Ground state of a quantum graph with two independent loops and five Dirichlet ends

The wires are AB, AD, AK, BC, BE, CG, EF, EH, FG, GI, HJ, JK, CO, FO, HO, JO, KO of length 1. On each, the Hamiltonian is −d²/dx². At an end marked O, ψ = 0. At the vertices A to K, ψ is continuous and its outgoing slopes add up to zero. Bound the lowest level λ₁.

Bounds are rounded outwards (lower ones down, upper ones up), and the tabulated energies are rounded up. Gaps come from the printed bounds.

The total length is 17, and cutting AD or GI would isolate a part from O, so rearrangement onto an interval with one free end gives λ₁ ≥ π²/1156 ≥ 0.00853.

The torsion function w solves −w″ = 1. Its vertex values, named after the vertices, obey Σ(own − neighbour's)/ℓ = Σℓ/2, summed over a vertex's wires, of lengths ℓ:

6A − 2B − 2D − 2K = 3
−2A + 6B − 2C − 2E = 3
−2B + 6C − 2G = 3
−2A + 2D = 1
−2B + 6E − 2F − 2H = 3
−2E + 6F − 2G = 3
−2C − 2F + 6G − 2I = 3
−2E + 6H − 2J = 3
−2G + 2I = 1
−2H + 6J − 2K = 3
−2A − 2J + 6K = 3

So (A, B, C, D, E, F, G, H, I, J, K) = (197, 191, 146, 218, 167, 138, 184, 109, 205, 97, 119)/42.

wire | ℓ | w, with x from the first end | maximum | ∫w | ∫w²
AB | 1 | 197/42 + 5x/14 − x²/2 | 4.754 at x = 5/14 | 4.7024 | 22.12
AD | 1 | 197/42 + x − x²/2 | 109/21 at D | 211/42 | 25.26
AK | 1 | 197/42 − 19x/14 − x²/2 | 197/42 at A | 3.8452 | 15.07
BC | 1 | 191/42 − 4x/7 − x²/2 | 191/42 at B | 86/21 | 16.87
BE | 1 | 191/42 − x/14 − x²/2 | 191/42 at B | 4.3452 | 18.91
CG | 1 | 73/21 + 59x/42 − x²/2 | 92/21 at G | 4.0119 | 16.16
EF | 1 | 167/42 − 4x/21 − x²/2 | 167/42 at E | 26/7 | 13.84
EH | 1 | 167/42 − 37x/42 − x²/2 | 167/42 at E | 3.3690 | 11.51
FG | 1 | 23/7 + 67x/42 − x²/2 | 92/21 at G | 47/12 | 15.44
GI | 1 | 92/21 + x − x²/2 | 205/42 at I | 33/7 | 22.25
HJ | 1 | 109/42 + 3x/14 − x²/2 | 2.618 at x = 3/14 | 71/28 | 6.44
JK | 1 | 97/42 + 43x/42 − x²/2 | 17/6 at K | 2.6548 | 7.07
CO | 1 | 73/21 − 125x/42 − x²/2 | 73/21 at C | 51/28 | 4.33
FO | 1 | 23/7 − 39x/14 − x²/2 | 23/7 at F | 1.7262 | 3.88
HO | 1 | 109/42 − 44x/21 − x²/2 | 109/42 at H | 29/21 | 2.47
JO | 1 | 97/42 − 38x/21 − x²/2 | 97/42 at J | 26/21 | 1.98
KO | 1 | 17/6 − 7x/3 − x²/2 | 17/6 at K | 3/2 | 2.92

For a positive function, the least value of −w″/w is a lower bound (Barta), so λ₁ ≥ 1/max w ≥ 0.1926. As a trial state, w gives λ₁ ≤ ∫w/∫w² ≈ 54.595/206.52, at most 0.2644.

Grounding one more vertex (ψ = 0 there) gives a lowest level of at most λ₂. The new torsion function peaks at 3.982 for A, 3.169 for B, 3.922 for C, 97/22 for D, 3.683 for E, 4.376 for F, 4.329 for G, 4.467 for H, 4.741 for I, 4.584 for J and 4.459 for K. With B grounded it has A = 1629/898, C = 624/449, D = 1039/449, E = 753/449, F = 875/449, G = 2397/898, H = 1421/898, I = 1423/449, J = 705/449, K = 731/449 and peaks at I, so Barta gives λ₂ ≥ 0.315.

With more digits, the energy of w is 54.59524/206.5155 ≈ 0.264364, and its variance is 17/206.5155 − 0.264364² ≈ 0.01243. Temple's bound is 0.264364 − 0.01243/(0.315 − 0.264364), so λ₁ ≥ 0.0188, no better than Barta's 0.1926. Each further step solves −v″ = w and replaces w by v. The table gives its energy and variance, and Temple's bound both with λ₂ ≥ 0.315 and with λ₂ ≥ 0.556, which an exact count of levels proves.

step | upper | variance | lower, with 0.315 | with 0.556 | smaller gap/upper | time so far
1 | 0.26437 | 0.01243 | 0.0188 | 0.2217 | 16% | <1 ms
2 | 0.25909 | 0.000226 | 0.25504 | 0.25832 | 0.30% | 2 ms
3 | 0.2588384 | 1.233×10⁻⁵ | 0.258618 | 0.258796 | 0.016% | 5 ms
4 | 0.2588234 | 7.94×10⁻⁷ | 0.2588092 | 0.2588207 | 0.0010% | 8 ms